A two-dimensional exciton with Rashba coupling in both bands

In effective atomic units, H = ½p² + ½(σ_xp_y − σ_yp_x) + 0.2(τ_xp_y − τ_yp_x) − 1/r describes the relative motion at zero total momentum, with Pauli matrices σ and τ for the two carriers and no exchange. Enclose E, the lowest level with J_z = L_z + (σ_z + τ_z)/2 = 1, in the 2D continuum.

Bounds are rounded outwards (lower ones down, upper ones up), and each ε up to which W ≥ 0 is proved is rounded down. Gaps and percentages come from the printed numbers.

Without the attraction, H₀ has the lowest band ½p² − √((0.7p_y)² + (0.7p_x)²). Its minimum is at |p| = 0.7, where the energy is E₀ = −0.7²/2 = −0.245.

Absorbing the coupling into a matrix gauge field costs at most (0.49 + 0.49)/2, so the diamagnetic inequality gives E ≥ −2 − 0.49 = −2.49. Giving 0.37p² to the attraction puts its lowest level in this sector, n = 1/2, at −2/0.74. Then the band of H₀ − 0.37p² starts at −0.7²/0.52 = −49/52. Together, E ≥ −3.646. From above, the trial function e^(−λr) with n, m, spin = 1/2, 0, ↑↑ has ⟨H⟩ = 0.5λ² − 2λ, and λ = 2 gives E ≤ −2.

To prove E ≥ ε, show that H − ε has no negative eigenvalue. For a share t of the kinetic energy, write H − ε = [t(p² + λ²)/2 − 1/r] + W. The bracket is diagonal in the Sturmians, which are Coulomb functions with the common exponent λ and ⟨1/r⟩ = 1. Its entries are tλn − 1, with n = radial nodes + |m| + ½, so only the first few are negative. If W ≥ 0, then W ≥ WP(PWP)⁻¹PW for any projector P (Aronszajn), and with P on a few Sturmians that leaves a finite matrix. For one function φ, with w = ⟨s, Wφ⟩ on each Sturmian s, the determinant changes sign, so that one negative eigenvalue is lifted, if ⟨φ, Wφ⟩ + Σw²/(tλn − 1) < 0. Sturmians left out of a table have w = 0.

Take t = 0.67, λ = 2.2 and ε = −2.376. Then the band of H₀ − 0.335p² starts at −0.7²/0.66 = −49/66. That is at least ε + tλ²/2 = −0.7546, so W ≥ 0. For the single Sturmian φ with n, m, spin = 1/2, 0, ↑↑,
  Wφ = [0.363/r − 0.044 + ½(σ_xp_y − σ_yp_x) + 0.2(τ_xp_y − τ_yp_x)]φ.
The table has each operator's element between s and φ at λ = 1. By scaling, w is their sum with the weights −0.044/2.2 = −0.02, 0.5 and 0.2, plus 0.363 for s = φ.
s (n, m, spin) | overlap | σ_xp_y − σ_yp_x | τ_xp_y − τ_yp_x | w | tλn − 1 | w²/(tλn − 1)
1/2, 0, ↑↑ | 1/2 | 0 | 0 | 0.3530 | −0.263 | −0.4738
3/2, 0, ↑↑ | −1/2 | 0 | 0 | 0.01000 | 1.211 | 8.3e-5
3/2, 1, ↑↓ | 0 | 0 | √2/2 | 0.1414 | 1.211 | 0.01651
3/2, 1, ↓↑ | 0 | √2/2 | 0 | 0.3536 | 1.211 | 0.1032
The last column and ⟨φ, Wφ⟩ = 0.3530 add up to −0.0010 < 0. That lifts the bracket's only negative entry, so E ≥ −2.376.

A mixture φ = Σ c·s does better, at t = 0.55, λ = 2.5 and ε = −2.3. Then the band of H₀ − 0.275p² starts at −0.7²/0.9 = −49/90. That covers ε + tλ²/2 = −0.58125. With ⟨X⟩ for ⟨s, Xφ⟩ at λ = 2.5,
  w = ⟨s, Wφ⟩ = 1.125·n·c − 0.825⟨1⟩ + 0.5⟨σ_xp_y − σ_yp_x⟩ + 0.2⟨τ_xp_y − τ_yp_x⟩.
s (n, m, spin) | c | ⟨1⟩ | ⟨σ_xp_y − σ_yp_x⟩ | ⟨τ_xp_y − τ_yp_x⟩ | w | tλn − 1 | w²/(tλn − 1)
1/2, 0, ↑↑ | 20 | 4.2000 | −2.1213 | −0.70711 | 6.5829 | −0.3125 | −138.67
3/2, 0, ↑↑ | −1 | −4.6000 | 0 | 0 | 2.1075 | 1.0625 | 4.1803
3/2, 1, ↑↓ | −1 | −0.60000 | 0 | 14.142 | 1.6359 | 1.0625 | 2.5187
3/2, 1, ↓↑ | −3 | −1.8000 | 14.142 | 0 | 3.4935 | 1.0625 | 11.487
5/2, 0, ↑↑ | 0 | 0.400000 | 2.12132 | 0.707107 | 0.87208 | 2.4375 | 0.312
5/2, 1, ↑↓ | 0 | 0.34641 | 0 | −1.2247 | −0.53073 | 2.4375 | 0.116
5/2, 1, ↓↑ | 0 | 1.0392 | −1.2247 | 0 | −1.4697 | 2.4375 | 0.886
5/2, 2, ↓↓ | 0 | 0 | −1.7321 | −5.1962 | −1.9053 | 2.4375 | 1.4893
Here Σ cw = 117.4 and the last column sums to −117.7. Their total is negative, so E ≥ −2.3.

Now P takes all Sturmians with n ≤ N. The upper bound is Rayleigh–Ritz's in the same shells, with its own λ, and both are checked in interval arithmetic.
N | functions | λ | t | lower | upper | gap/binding | seconds, given λ
1/2 | 1 | 2.2 | 0.67 | −2.374 | −2.00 | 0.18 | 0.007
3/2 | 4 | 2.1 | 0.685 | −2.2919 | −2.272 | 0.0097 | 0.009
5/2 | 8 | 2.1 | 0.685 | −2.289549 | −2.28909 | 2.2e-4 | 0.009
9/2 | 16 | 2.1 | 0.68 | −2.28946541 | −2.28946484 | 2.8e-7 | 0.007
The binding energy obeys 2.04446484 ≤ E₀ − E ≤ 2.04446541, and relative gaps use its lower end. The earlier lower bounds fall short of the best upper one by 9.8% (diamagnetic inequality), 66% (shared kinetic energy), 4.2% (one-function projection) and 0.52% (mixture).

Perturbation theory from −2 adds −0.29 (|m| = 1) at second order. Its total, −2.290000, is below the best lower bound by 0.026% of the binding energy.

At N = 5/2 and λ = 2.1, a small t leaves more Sturmians with tλn < 1, and a large t makes W ≥ 0 fail sooner:
t | 1/(tλ) | W ≥ 0 is proved up to ε = | lower
0.07 | 6.80 | −0.418 | none found
0.2 | 2.38 | −0.748 | −2.2939
0.4 | 1.19 | −1.291 | −2.29020
0.685 | 0.695 | −2.289 | −2.289549
0.84 | 0.567 | −3.384 | −3.39

The best Ritz function's moments (uncertified), with the first trial's in brackets, are ⟨1/r⟩ ≈ 4.00 (4.00), ⟨r⟩ ≈ 0.500 (0.500), ⟨σ_xp_y − σ_yp_x⟩ ≈ −0.960 (0), ⟨τ_xp_y − τ_yp_x⟩ ≈ −0.490 (0), ⟨σ_z⟩ ≈ 0.841 (1.00) and ⟨σ·τ⟩ ≈ 0.955 (1.00). The weights of abs(m) = 0, 1 and 2 are 0.90456, 0.09168 and 0.00376.

Other levels, bounded the same way:
sector | level | lower | upper | level − E ≥ | ≤
J_z = 0, even mirror parity | 1 | −2.4556 | −2.4555 | −0.1662 | −0.1660
J_z = 0, odd mirror parity | 1 | −2.0886 | −2.0885 | 0.2008 | 0.2010
J_z = 2 | 1 | −0.6318 | −0.6317 | 1.6576 | 1.6578

Varying a factor on the coupling:
factor | E₀ | binding at least | at most
0.3 | −0.02205 | 2.0040 | 2.0041
0.7 | −0.1201 | 2.0218 | 2.0219
1 | −0.245 | 2.0444 | 2.0445
1.4 | −0.4802 | 2.0865 | 2.0866